Two-electron density-matrix bounds for the vinylperoxy radical (H₂CCHOO) with O1–O2 at 1.6 Å, (9e, 9o)

The model geometry is planar Cs, with these bond lengths in Å: O1–O2 1.30; C1–O2 1.38; C1–C2 1.33; C1–H1 1.09; C2–H2 1.09; C2–H3 1.09. Angles: O2–C1–C2 125°, O1–O2–C1 116°, H1–C1–C2 126°, H2–C2–C1 121°, H3–C2–C1 120°. Dihedrals: O1–O2–C1–C2 0°, O2–C1–C2–H2 0°. From there O1–O2 is set to 1.6 Å, the pieces moving rigidly. H is the Coulomb Hamiltonian of 9 electrons in the 9 natural orbitals of a ²A″ CASSCF/cc-pVDZ solution, with 11 inner orbitals (10 a′, 1 a″) kept full. This finite model is defined by its integrals in double precision, and its lower bounds say nothing about the continuum.

Orbitals (Cs labels; main atomic weights):
1 (a′): σ(C1–C2); C2 2p 33%, C1 2s 32%, C1 2p 16%
2 (a′): σ(C1–H1); C1 2p 51%, H1 1s 34%
3 (a″): π(C1–C2); C2 2p 53%, C1 2p 46%
4 (a′): σ(O1–O2); O1 2p 50%, O2 2p 48%
5 (a″): O1 2pπ
6 (a′): σ*(O1–O2); O1 2p 47%, O2 2p 44%
7 (a″): π*(C1–C2); C1 2p 49%, C2 2p 46%
8 (a′): σ*(C1–C2, C1–H1); H1 1s 39%, C1 2s 37%
9 (a′): σ*(C1–C2, C1–H1); C1 2p 38%, C2 2p 20%, C2 2s 19%

The determinant Φ with occupations |222210000⟩ and unpaired spins up lies at −227.0111 hartree. E is H's lowest doublet eigenvalue, in millihartree (mEh) from there, and −E will be called the correlation energy. How closely does each positivity condition bound E, and what does it forbid?

Energy bounds are rounded outwards (lower ones down, upper ones up). The gaps and percentages that follow come from the printed numbers, and are rounded down where marked ≥.

⟨H⟩ is linear in the one- and two-electron density matrices (the moments), so its minimum under conditions that every state obeys is a lower bound, here certified in interval arithmetic. The minimizing moments are called the optimum. With annihilators a, occupations n = a†a and their total N, ⟨B†B⟩ ≥ 0 for any linear combination B of monomials aa (D), a†a† (Q) or a†a (G). For aaa (T1) or a†aa (T2), the three-electron terms cancel in ⟨B†B + BB†⟩ ≥ 0. With S_z = S = 1/2, the sum rules are ⟨X(N↑ − 5)⟩ = ⟨X(N↓ − 4)⟩ = ⟨XS₊⟩ = 0 for X = 1 or a†a. They fix 10 ↑↑, 20 ↑↓ and 6 ↓↓ electron pairs, and 6, 20 and 10 hole pairs. The 2,439 distinct moments fill blocks of these sizes.
operators | A′ | A″
D, Q, ΔS_z = 0 | 45 | 36
D, Q, ΔS_z = ±1 | 18 | 18
G, ΔS_z = 0 | 90 | 72
G, ΔS_z = ±1 | 45 | 36
T1, ΔS_z = ±1/2 | 162 | 162
T1, ΔS_z = ±3/2 | 38 | 46
T2, ΔS_z = ±1/2 | 540 | 513
T2, ΔS_z = ±3/2 | 162 | 162

H couples Φ by V = 241 mEh to a function with occupations |222012000⟩ that lies Δ = 799 above it, so those two alone reach about Δ/2 − √(V² + Δ²/4) = −67. Full CI (4,396 ²A″ functions) gives a state Ψ with the leading weights |222210000⟩ 0.868, |222012000⟩ 0.067, |220210200⟩ 0.025, |222111000⟩ 0.012, |121210110⟩ 0.0041, |211210101⟩ 0.0031 and occupations 1.984, 1.980, 1.930, 1.845, 1.000, 0.155, 0.069, 0.020, 0.017. Ψ proves E ≤ −147.597 and is numerically exact, so a lower bound's gap to that is its own slack. Among cheaper upper bounds, CISD (233 functions) gives −136.4, CISDT (1,069 functions) gives −137.5 and CISDTQ (2,573 functions) gives −147.30, with excitations counted by orbital occupations.

In the ladder, Pauli caps each spin orbital at one electron. An eigenvalue is the least value of a condition's mean square over B with coefficients of norm 1, and the last column has those below −10⁻⁵ of the next two conditions, at each optimum.
conditions | E ≥ | gap | gap over −E | seconds | eigenvalues
D | −6278 | 6130.403 | 4153% | 9.5 | Q −3.5, G −16
D+Pauli | −4901 | 4753.403 | 3221% | 8.5 | Q −1.0, G −6.5
DQ | −1359 | 1211.403 | 821% | 8.0 | G −2.3, T1 −0.50
DG | −161.51 | 13.913 | 9.4% | 11 | Q −0.053, T1 −0.052
DQG | −156.62 | 9.023 | 6.1% | 12 | T1 −0.0085, T2 −0.015
DQG+T1 | −149.98 | 2.383 | 1.6% | 25 | T2 −0.0024
DQG+T2 | −147.836 | 0.239 | 0.16% | 173 | T1 −0.00002
DQG+T1+T2 | −147.832 | 0.235 | 0.16% | 155 | –

D alone lets orbital 1 [σ(C1–C2)] hold 4.33 electrons, and Pauli closes 22% of the D gap.

The D+Pauli optimum violates Q, for example on orbital 5 [O1 2pπ]. For B = a†₅↑a†₅↓, B†B = (1−n₅↑)(1−n₅↓) = 1 − n₅↑ − n₅↓ + n₅↑n₅↓ has the rounded mean 0.000 in Ψ, but −0.980 in that optimum. In all, Q closes 75% of the D+Pauli gap. Imposing this inequality alone gives E ≥ −4453, or 13% of the gain from Q.

The DQ optimum violates G, for example on orbitals 3 [π(C1–C2)], 5 [O1 2pπ] and 7 [π*(C1–C2)]. Take B₁ = a†₃↑a₅↓ and B₂ = a†₇↑a₅↓.
rounded mean of | Ψ | DQ
B₁†B₁ = (1−n₃↑)n₅↓ = n₅↓ − n₃↑n₅↓ | 0.001 | −0.015
B₂†B₂ = n₅↓(1−n₇↑) = n₅↓ − n₅↓n₇↑ | 0.008 | −0.099
B₁†B₂ = −n₅↓a†₇↑a₃↑ | 0.000 | 0.415
The last column's −0.099 for B₂ is already impossible, and the cross term makes it worse. For B = B₁ − B₂, ⟨B†B⟩ = −0.015 − 0.099 − 2×0.415 = −0.944, against 0.009 in Ψ. In all, G closes 99.3% of the DQ gap. Imposing this 2×2 block alone gains next to nothing. All of G on these 3 orbitals gives E ≥ −1356, or 0.2% of the gain from G.

The DG optimum violates Q, for example on orbitals 3 [π(C1–C2)] and 7 [π*(C1–C2)]. Take B₁ = a†₇↑a†₇↓ and B₂ = a†₃↑a†₃↓.
rounded mean of | Ψ | DG
B₁†B₁ = (1−n₇↑)(1−n₇↓) = 1 − n₇↑ − n₇↓ + n₇↑n₇↓ | 0.959 | 0.958
B₂†B₂ = (1−n₃↑)(1−n₃↓) = 1 − n₃↑ − n₃↓ + n₃↑n₃↓ | 0.029 | 0.016
B₁†B₂ = a₇↓a₇↑a†₃↑a†₃↓ = a†₃↑a†₃↓a₇↓a₇↑ | −0.163 | −0.166
In the last column the cross term's size exceeds the Cauchy–Schwarz limit √(0.958×0.016) = 0.124. For B = B₁ + 5B₂, ⟨B†B⟩ = 0.958 + 25×0.016 − 10×0.166 = −0.302, against 0.054 in Ψ. In all, Q closes 35% of the DG gap. Imposing this 2×2 block alone gives E ≥ −161.07, or 9.0% of the gain from Q. All of Q on these 2 orbitals gives E ≥ −161.06, or 9.2% of that gain.

The DQG optimum violates T1, for example on orbitals 3 [π(C1–C2)] and 5 [O1 2pπ]. For B = a₅↓a₅↑a₃↓ (braces are anticommutators), {B†, B} = n₃↓n₅↑n₅↓ + (1−n₃↓)(1−n₅↑)(1−n₅↓) = 1 − n₃↓ − n₅↑ − n₅↓ + n₃↓n₅↑ + n₃↓n₅↓ + n₅↑n₅↓ has the rounded mean 0.000 in Ψ, but −0.005 in that optimum. In all, T1 closes 74% of the DQG gap. Imposing this inequality alone gives E ≥ −156.59, or 0.5% of the gain from T1. All of T1 on these 2 orbitals gives E ≥ −156.59, or 0.5% of that gain.

The DQG optimum violates T2, for example on orbitals 3 [π(C1–C2)], 4 [σ(O1–O2)], 5 [O1 2pπ] and 6 [σ*(O1–O2)]. Take B₁ = a†₄↑a₅↑a₃↓ and B₂ = a†₆↓a₅↓a₃↓.
rounded mean of | Ψ | DQG
{B₁†, B₁} = n₃↓(1−n₄↑)n₅↑ + (1−n₃↓)n₄↑(1−n₅↑) = n₄↑ − n₃↓n₄↑ + n₃↓n₅↑ − n₄↑n₅↑ | 0.0707 | 0.0711
{B₂†, B₂} = n₃↓n₅↓(1−n₆↓) + (1−n₃↓)(1−n₅↓)n₆↓ | 0.0109 | 0.0053
{B₁†, B₂} = [n₃↓ + (1−n₃↓)]a†₅↑a†₆↓a₅↓a₄↑ = a†₅↑a†₆↓a₅↓a₄↑ | 0.0244 | 0.0264
In the last column the cross term's size exceeds the Cauchy–Schwarz limit √(0.0711×0.0053) = 0.0194. For B = B₁ − 2B₂, ⟨B†B + BB†⟩ = 0.0711 + 4×0.0053 − 4×0.0264 = −0.0133, against 0.0167 in Ψ. In all, T2 closes 97% of the DQG gap. Imposing this 2×2 block alone gains next to nothing. All of T2 on these 4 orbitals gives E ≥ −156.43, or 2.2% of the gain from T2.

The DQG+T1 optimum violates T2, for example on orbitals 1 [σ(C1–C2)], 2 [σ(C1–H1)], 7 [π*(C1–C2)] and 8, 9 [σ*(C1–C2, C1–H1)]. Take B₁ = a†₁↓a₇↑a₁↑, B₂ = a†₂↓a₇↑a₂↑, B₃ = a†₉↓a₉↑a₇↑ and B₄ = a†₈↓a₈↑a₇↑.
rounded mean of | Ψ | DQG+T1
{B₁†, B₁} = n₁↑(1−n₁↓)n₇↑ + (1−n₁↑)n₁↓(1−n₇↑) = n₁↓ − n₁↑n₁↓ + n₁↑n₇↑ − n₁↓n₇↑ | 0.006795 | 0.006832
{B₂†, B₂} = n₂↑(1−n₂↓)n₇↑ + (1−n₂↑)n₂↓(1−n₇↑) | 0.004163 | 0.004551
{B₃†, B₃} = n₇↑n₉↑(1−n₉↓) + (1−n₇↑)(1−n₉↑)n₉↓ | 0.003806 | 0.003454
{B₄†, B₄} = n₇↑n₈↑(1−n₈↓) + (1−n₇↑)(1−n₈↑)n₈↓ | 0.002696 | 0.001969
{B₁†, B₂} = [n₇↑ + (1−n₇↑)]a†₁↑a†₂↓a₂↑a₁↓ = a†₁↑a†₂↓a₂↑a₁↓ | −0.001372 | −0.001486
{B₁†, B₃} = −[n₇↑ + (1−n₇↑)]a†₁↑a†₉↓a₉↑a₁↓ = −a†₁↑a†₉↓a₉↑a₁↓ | 0.000930 | 0.000927
{B₁†, B₄} = −[n₇↑ + (1−n₇↑)]a†₁↑a†₈↓a₈↑a₁↓ = −a†₁↑a†₈↓a₈↑a₁↓ | 0.001591 | 0.001598
{B₂†, B₃} = −[n₇↑ + (1−n₇↑)]a†₂↑a†₉↓a₉↑a₂↓ = −a†₂↑a†₉↓a₉↑a₂↓ | 0.001986 | 0.001917
{B₂†, B₄} = −[n₇↑ + (1−n₇↑)]a†₂↑a†₈↓a₈↑a₂↓ = −a†₂↑a†₈↓a₈↑a₂↓ | −0.000314 | −0.000369
{B₃†, B₄} = [n₇↑ + (1−n₇↑)]a†₈↓a†₉↑a₉↓a₈↑ = a†₈↓a†₉↑a₉↓a₈↑ | −0.001855 | −0.001797
For B = B₁ + B₂ − 2B₃ − 2B₄, the last column gives ⟨B†B + BB†⟩ = 0.006832 + 0.004551 + 4×0.003454 + 4×0.001969 − 2×0.001486 − 4×0.000927 − 4×0.001598 − 4×0.001917 + 4×0.000369 − 8×0.001797 = −0.000565, against 0.002610 in Ψ. In all, T2 closes 90% of the DQG+T1 gap. Imposing this 4×4 block alone gains next to nothing. All of T2 on these 5 orbitals gives E ≥ −149.95, or 1.4% of the gain from T2.

The optima's moments, here and above, are uncertified. In this selection, n with no arrow counts both spins, and S is an orbital's spin.
rounded mean of | Ψ | DQG+T1+T2 | DQG+T1 | DQG | DQ
n₁ | 1.984 | 1.983 | 1.983 | 1.981 | 1.559
n₂ | 1.980 | 1.979 | 1.977 | 1.977 | 1.488
n₃ | 1.930 | 1.930 | 1.927 | 1.913 | 1.298
n₄ | 1.845 | 1.845 | 1.843 | 1.843 | 1.001
n₅ | 1.000 | 1.000 | 1.002 | 1.003 | 1.000
n₆ | 0.155 | 0.155 | 0.158 | 0.161 | 1.000
n₇ | 0.069 | 0.070 | 0.073 | 0.080 | 0.702
n₈ | 0.020 | 0.020 | 0.021 | 0.023 | 0.503
n₉ | 0.017 | 0.017 | 0.017 | 0.019 | 0.448
a†₆↑a†₆↓a₄↓a₄↑ | −0.254 | −0.254 | −0.254 | −0.254 | −0.003
a†₇↑a†₇↓a₃↓a₃↑ | −0.163 | −0.163 | −0.165 | −0.167 | −0.143
a†₈↑a†₈↓a₂↓a₂↑ | −0.056 | −0.056 | −0.058 | −0.067 | −0.060
S₅·S₆ | −0.006 | −0.006 | −0.006 | −0.007 | −0.002
S₃·S₇ | −0.006 | −0.006 | −0.006 | −0.003 | 0.051

So −147.832 ≤ E ≤ −147.597. CISD provably holds at least 136.4/156.62 ≥ 87.0% of the correlation energy by DQG, and 136.4/147.832 ≥ 92.2% by DQG+T1+T2.